11 repelling beads joined by 10 springs into a tree

Classical beads a to k move in three dimensions. Each of the springs ab, bc, bi, bj, bk, cd, ch, de, df, dg has the energy r²/2, and each of the 55 pairs of beads adds 1/r, r being their distance. Springs can cross. Enclose the lowest energy E₀.

Bounds are rounded outwards (lower ones down, upper ones up), the best c down, and energies in other dimensions up. Unless stated otherwise, gaps come from the printed bounds.

For any w > 0, 1/r ≥ m(w) − wr²/2 with m = (3/2)w^(1/3), and equality at w = 1/r³. Giving each pair a weight w leaves Σ m(w) plus a quadratic form in the positions, with the matrix Ω = L − L(w), where L is the springs' graph Laplacian and L(w) that of the weights. So Ω ⪰ 0 proves E₀ ≥ Σ m(w).

Equal weights. The degrees are 1, 5, 3, 4, 1, 1, 1, 1, 1, 1, 1, and det(λ − L) = λ(λ − 1)⁵(λ⁵ − 15λ⁴ + 76λ³ − 146λ² + 83λ − 11). Its lowest nonzero root, 0.18996, must cover the eigenvalue 11w of L(w), so w = 0.01726 (rounded down) and E₀ ≥ 21.32.

Paths. There are 10, 19, 14, 12 pairs at graph distances D = 1, 2, 3, 4. Try w = c/D³. By Cauchy–Schwarz a pair's r² is at most D times the sum of r² along a shortest path, so it loads each spring there by c/D², shared equally among such paths. The loads, divided by c, are
bc: 1 + 6/4 + 11/9 + 12/16 = 4.4722
cd: 1 + 5/4 + 10/9 + 12/16 = 4.1111
ab bi bj bk: 1 + 4/4 + 2/9 + 3/16 = 2.4097
ch: 1 + 2/4 + 7/9 = 2.2778
de df dg: 1 + 3/4 + 2/9 + 4/16 = 2.2222
Loads up to 1 keep Ω ⪰ 0, so c ≈ 0.2236. The unrounded c gives m ≈ 0.9104, 0.4552, 0.3035, 0.2276 and E₀ ≥ 24.73. Testing Ω directly allows c = 0.3249, for 28.01.

Free weights. E is convex in the Gram matrix of the beads, so its minimum in 10 dimensions is easy to find, and its unrounded distances give the best w, here rounded down.
pairs | D | r | w | m | r in 3D
ab bi bj bk | 1 | 1.355 | 0.402 | 1.1070 | 1.35–1.38
bc | 1 | 1.960 | 0.132 | 0.7637 | 1.97
cd | 1 | 1.853 | 0.157 | 0.8092 | 1.86
ch | 1 | 1.233 | 0.533 | 1.2162 | 1.22
de df dg | 1 | 1.304 | 0.45 | 1.1495 | 1.30–1.31
ac ci cj ck | 2 | 2.811 | 0.0449 | 0.5331 | 2.67–2.99
ai aj ak ij ik jk | 2 | 2.008 | 0.123 | 0.7460 | 1.77–2.60
bd | 2 | 3.708 | 0.0196 | 0.4044 | 3.74
bh | 2 | 2.605 | 0.0565 | 0.5756 | 2.60
ce cf cg | 2 | 2.781 | 0.0465 | 0.5394 | 2.79–2.80
dh | 2 | 2.394 | 0.0728 | 0.6263 | 2.38
ef eg fg | 2 | 1.906 | 0.144 | 0.7862 | 1.88–1.91
ad di dj dk | 3 | 4.439 | 0.0114 | 0.3376 | 4.30–4.85
ah hi hj hk | 3 | 3.355 | 0.0264 | 0.4466 | 3.11–3.85
be bf bg | 3 | 4.529 | 0.0107 | 0.3305 | 4.37–4.66
eh fh gh | 3 | 3.208 | 0.0302 | 0.4671 | 2.99–3.60
ae af ag ei ej ek fi fj fk gi gj gk | 4 | 5.214 | 0.00705 | 0.2876 | 4.70–5.67
Ω has the diagonal 0.125, 3.152, 1.859, 2.355, 0.146, 0.146, 0.146, 0.142, 0.125, 0.125, 0.125, and exact elimination finds only the positive pivots 0.125, 0.294, 0.392, 1.15, 0.002, 0.001, 0.0007, 0.0009, 0.001, 0.001. So E₀ ≥ 31.83. Weights of 14 digits (0.01 s) give 31.86, and with the best of 150 descents in 3D,
31.86 ≤ E₀ ≤ 32.03.

Relative to the upper bound, the gap is 33% with equal weights, 23% with paths, 13% with the best c and 0.53% with free weights. The relaxed optimum spans 7 dimensions (numerically), with Σx² = 49.1, 3.01, 2.02, 2.02, 2.02, 1.82, 1.82 along its principal axes. The trial has Σx² = 50.3, 7.00, 5.21. Of the gap, from unrounded values, 0.1% is the quadratic form Ω, and the tangents lose 99.9%, led by the rows of ai (68.5%), ae (9.2%) and ah (8.3%). The best energies found in 1D (38.00) and in 2D (32.65) obey the same bound.